N-representability conditions beyond T1 and T2: 7 electrons in 6 orbitals of the radical cation of selenoformaldehyde with its C–Se bond stretched to 2.65 Å

CH₂Se⁺, the radical cation of selenoformaldehyde (SMILES C=[Se]), with its C–Se bond stretched from 1.71 to 2.65 Å. It lies in the yz plane. We keep 7 electrons in 6 localized ROHF/def2-SVP orbitals of the doublet, and freeze the other 34. Filled in the mean field: 1 = s(Se), 2 = σ(C–Se), 3 = px(Se). Half filled: 4 = py(Se). Empty: 5 = σ*(C–Se), 6 = px(C).

H = Σ h_pq E_pq + ½ Σ (pq|rs)(E_pq E_rs − δ_qr E_ps), where E_pq = a_p†a_q + b_p†b_q, and a and b annihilate up and down electrons. Our bounds are for this finite model, defined by these rounded integrals, with h_pq = h_qp, (pq|rs) = (qp|rs) = (rs|pq) and all others zero. All energies are in millihartree.
h11 = −3273, h22 = −2604, h33 = −2712, h44 = −2730, h55 = −2586, h66 = −2013, h12 = −100, h15 = 105, h25 = 205, h36 = 57
(11|11) = 497, (11|22) = 271, (11|33) = 440, (11|44) = 447, (11|55) = 390, (11|66) = 190, (22|22) = 531, (22|33) = 262, (22|44) = 261, (22|55) = 370, (22|66) = 469, (33|33) = 433, (33|44) = 389, (33|55) = 348, (33|66) = 194, (44|44) = 446, (44|55) = 351, (44|66) = 189, (55|55) = 389, (55|66) = 303, (66|66) = 605
(12|12) = 18, (13|13) = 97, (14|14) = 99, (15|15) = 73, (16|16) = 1, (23|23) = 7, (24|24) = 6, (25|25) = 105, (26|26) = 52, (34|34) = 25, (35|35) = 20, (36|36) = 7, (45|45) = 21, (56|56) = 14
(11|12) = −4, (11|15) = 9, (11|25) = −85, (11|36) = −28, (22|12) = 21, (22|15) = −52, (22|25) = 113, (22|36) = 21, (33|12) = 3, (33|15) = −7, (33|25) = −65, (33|36) = −26, (44|12) = 2, (44|15) = −6, (44|25) = −68, (44|36) = −22, (55|12) = 8, (55|15) = −15, (55|25) = −9, (55|36) = −6, (66|12) = 8, (66|15) = −37, (66|25) = 142, (66|36) = 37
(12|15) = −34, (12|25) = −2, (12|36) = 2, (13|16) = −11, (13|23) = 3, (13|26) = 7, (13|35) = −7, (13|56) = 1, (14|24) = 2, (14|45) = −7, (15|25) = −9, (15|36) = −5, (16|26) = −3, (16|56) = −1, (23|26) = 9, (23|35) = −10, (23|56) = 4, (24|45) = −10, (25|36) = 20, (26|56) = 25, (34|46) = −3, (35|56) = −2

We want a narrow window on the energy E of the lowest doublet. What should we reach for if even the three-index conditions T1 and T2 aren't enough? The variational 2-RDM (two-electron reduced density matrix) lower bound, or bootstrap, is a semidefinite program. Its unknowns are the one- and two-body moments (expectation values), and it minimizes ⟨H⟩ under conditions that the true state meets. The moments that it finds, the minimizer, need not be those of any state. They can be taken real, and averaged over spin rotations and the changes of orbitals' signs that leave H unchanged. For an open shell, averaging over rotations makes the program smaller but the bound weaker. We start with the sum rules ⟨N⟩ = 7, ⟨E_pq N⟩ = 7⟨E_pq⟩ and ⟨S²⟩ = ¾, and with ⟨O†O⟩ ≥ 0 for every O that removes two electrons (the P condition), adds two (Q) or moves one (G). Once we have added the three-index conditions, we set a target for the gap. At each step we try several further conditions, and keep the cheapest that meets the target, or else the cheapest that gains at least three quarters as much as the best.

For orbital 1, say, α1 = a1†a1, β1 = b1†b1, α1′ = 1 − α1, n1 = E11, m1 = 2 − n1, q1 = n1 − 1, S1 is its spin, and z1, s1 and d1 project on zero, single and double occupation. A configuration lists the number of electrons in each orbital. The upper bound comes from a trial state, here the lowest doublet eigenvector, at −12777.223. Its main configurations, with their weights rounded down, are 222100 70.2%, 221101 14.0%, 211111 11.4%, 202120 1.6%, 212110 1.3%, 202102 0.39%. Numbers are computed in floating point unless they are called proved. Proved bounds are rounded outwards. Unproved energies and gains can be off by 1 in their last digit, as we round them so that they add up. Working uses the printed numbers, an expectation value given without working uses the unrounded moments, and a 0 may be a small number rounded.

P, Q and G give −12793.961, which leaves a gap of 16.738. We show a few of the moments, rounded, in units of 10⁻³. We mostly pick ones that differ a lot from the trial state's, or that a test below depends on.
moment | meaning | trial state | minimizer
d5 | σ*(C–Se) doubly occupied | 23 | 49
m3 | holes in px(Se) | 264 | 371
m2n5 | holes in σ(C–Se) times electrons in σ*(C–Se) | 202 | 317
m2n6 | holes in σ(C–Se) times electrons in px(C) | 135 | 209
S4·S5 | spin correlation of py(Se) and σ*(C–Se) | 25 | 62
S4·S6 | spin correlation of py(Se) and px(C) | −93 | −167
E52 | an electron from σ(C–Se) to σ*(C–Se) | −244 | −256
Against the trial state, the minimizer changes the terms of H that move no electrons by +12.66. Among the others, it saves most on moving an electron from σ(C–Se) to σ*(C–Se) (−15.30), then a pair from σ(C–Se) to σ*(C–Se) (−10.24).

Erdahl's T1 condition is ⟨O†O + OO†⟩ ≥ 0 for any sum O of products of three annihilators. The three-body terms cancel. T2 is like T1, but for products of a creator followed by two annihilators. The negative eigenvalues of the whole T1 matrix, over spin orbitals, add up to −584 in those units, with most weight on products of the orbitals 256 (24%), 245 (15%), 345 (8%) and 246 (6%). Those of T2 add up to −2340, led by 3†26 (5%), 2†25 (5%), 4†26 (5%) and 3†25 (5%).

To find the numbered tests, we scan thousands of simple inequalities at the minimizer, and pick a few that it breaks, favouring short ones with a large estimated gain.

(1) The spin of py(Se) can couple to σ*(C–Se) only while that holds one electron, and S4·S5 is −¾ in a singlet and ¼ in a triplet. So S4·S5 ≤ ¼ s5.
⟨¼ s5 − S4·S5⟩ = ¼(163) − 62 = −21.25, which is impossible. The trial state gives 7.8.

(2) X = α5 + α6 − α2′ takes integer values, so X(X − 1) ≥ 0.
⟨½X(X − 1)⟩ = ⟨α2′ − α2′α5 − α2′α6 + α5α6⟩ = 110 − 109 − 39 + 18 = −20, which is impossible. The trial state gives 3.2.

T2′ extends T2 by letting each of its two squares add its own single annihilators, on any of the same orbitals, to O.
Adding all of T1, which costs 2695, leaves 8.583. Adding all of T2′ as well, which costs 30201, leaves 3.798.

Step 1. Together they give −12781.021, which leaves a gap of 3.798. We set a target of 0.3. The unit is now 10⁻⁴.
moment | meaning | trial state | minimizer
m3 | holes in px(Se) | 2638 | 3285
z3 | px(Se) empty | 30 | 33
m3q4 | holes in px(Se) times excess electrons in py(Se) | 0 | 234
S4·S6 | spin correlation of py(Se) and px(C) | −928 | −1200
E52 | an electron from σ(C–Se) to σ*(C–Se) | −2444 | −2663
Against the trial state, the minimizer changes the terms of H that move no electrons by +15.32. Among the others, it saves most on moving an electron from σ(C–Se) to σ*(C–Se) (−16.58).

(3) X = m3 − q4, or 3 less the electrons in px(Se) and py(Se), takes integer values, so X² ≥ X.
⟨X⟩ = ⟨m3 − q4⟩ = 3285 − 163 = 3122
⟨X²⟩ = ⟨1 + m3 + 2 z3 − s4 − 2 m3q4⟩ = 10000 + 3285 + 2(33) − 9835 − 2(234) = 3048
⟨½X(X − 1)⟩ = ½(3048) − ½(3122) = −37, which is impossible. The trial state gives 30.

(4) While px(C) holds one electron, the other orbitals have spin 0 or 1, to make ½ in all. Then S6·S = ½(S² + S6² − (S − S6)²) is ¾ or −¼. So S6·S ≥ −¼ s6.
⟨S6·S⟩ = ⟨¾ s6 + S1·S6 + S2·S6 + S3·S6 + S4·S6 + S5·S6⟩ = ¾(3011) + (−1) + 280 + (−1699) + (−1200) + (−451) ≈ −813
⟨¼ s6 + S6·S⟩ = ¼(3011) + (−813) ≈ −60, which is impossible. The trial state gives 53.

We can ask that a few orbitals have a positive reduced density matrix, with only the electron numbers and spins that the other orbitals can complete. Its higher moments are new unknowns, shared with any other condition on those orbitals. Three-positivity is ⟨O†O⟩ ≥ 0 for every O with terms of degree one and three, with the three-body moments as new unknowns.
A condition's cost is its number of Lagrange multipliers: one for an equation or inequality, and r(r + 1)/2 for each spin block with r rows, which makes 2034 for P, Q and G. Its least eigenvalue is that of its matrix at the current minimizer, in the moments' units, with a row for each distinct product of operators. Its gain is the rise in the bound when we add it and solve again. A density matrix has a row for each allowed state. Higher moments are chosen to make the least eigenvalue as large as possible, even where kept conditions share them.
To search for good orbitals for a type and size of condition, we find its least eigenvalue on up to 20 sets, and try those where it is lowest. Other candidates may just take the orbitals of a numbered test.
condition | cost | least eigenvalue | gain
(4) for every choice of orbitals | 6 | – | 0.077
density matrix of {3,4} | 15 | −4.7 | 0.041
density matrix of {2,5,6} | 104 | −5.3 | 1.676
density matrix of {1,2,5,6} | 846 | −2.1 | 2.046
density matrix of {2,3,4,5} | 846 | −1.8 | 1.376
density matrix of {2,3,5,6} | 846 | −2.0 | 2.810
density matrices of all triples | 2080 | −5.3 | 1.885
three-positivity on {2,3,5,6} | 5732 | −32 | 2.568
three-positivity on {1,2,3,5,6} | 21330 | −37 | 3.432
three-positivity on {2,3,4,5,6} | 21330 | −37 | 2.826
We keep the density matrix of {2,3,5,6}, and the gap falls to 0.988.

Step 2.
moment | meaning | trial state | minimizer
S2·S4 | spin correlation of σ(C–Se) and py(Se) | −364 | −433
S4·S5 | spin correlation of py(Se) and σ*(C–Se) | 247 | 311
S4·S6 | spin correlation of py(Se) and px(C) | −928 | −1013
E21 | an electron from s(Se) to σ(C–Se) | 209 | 253
E52 | an electron from σ(C–Se) to σ*(C–Se) | −2444 | −2468

The Brillouin conditions are ⟨[H, E_pq]⟩ = 0, which holds in any eigenstate.
condition | cost | least eigenvalue | gain
Brillouin conditions | 15 | – | 0.097
density matrix of {2,3,4} | 104 | −0.14 | 0.012
density matrix of {1,2,4,5} | 846 | −0.21 | 0.116
density matrix of {2,4,5,6} | 846 | −0.21 | 0.036
density matrix of {3,4,5,6} | 846 | −0.31 | 0.149
three-positivity on {3,4,5,6} | 5732 | −3.2 | 0.038
three-positivity on {1,2,3,5,6} | 21330 | −6.8 | 0.760
three-positivity on {2,3,4,5,6} | 21330 | −12 | 0.200
We keep three-positivity on {1,2,3,5,6}, and the gap falls to 0.228.

These two additions cost 22176, and meet the target. Leaving out each addition in turn would lose 0.138 and 0.760. With our additions but without T2′, the gap would be 0.770. For the member of the multiplet with Sz = S, which S₊ annihilates, instead of the average over rotations, P, Q, G, T1 and T2′ alone would leave 2.283.

For the conditions that we kept, the Lagrange multipliers write H as a constant plus terms with nonnegative expectation values (a sum-of-squares certificate, too long to print). Rounding them and the trial state, checking in exact arithmetic and rounding the result outwards proves −12777.451 ≤ E ≤ −12777.222.
Evaluating the certificate in the trial state shows where the remaining gap is, rounded so as to add up: 0.054 in all of T1, 0.150 in all of T2′, 0.003 in the density matrix of {2,3,5,6} and 0.021 in three-positivity on {1,2,3,5,6}. The other conditions have under 0.001 each.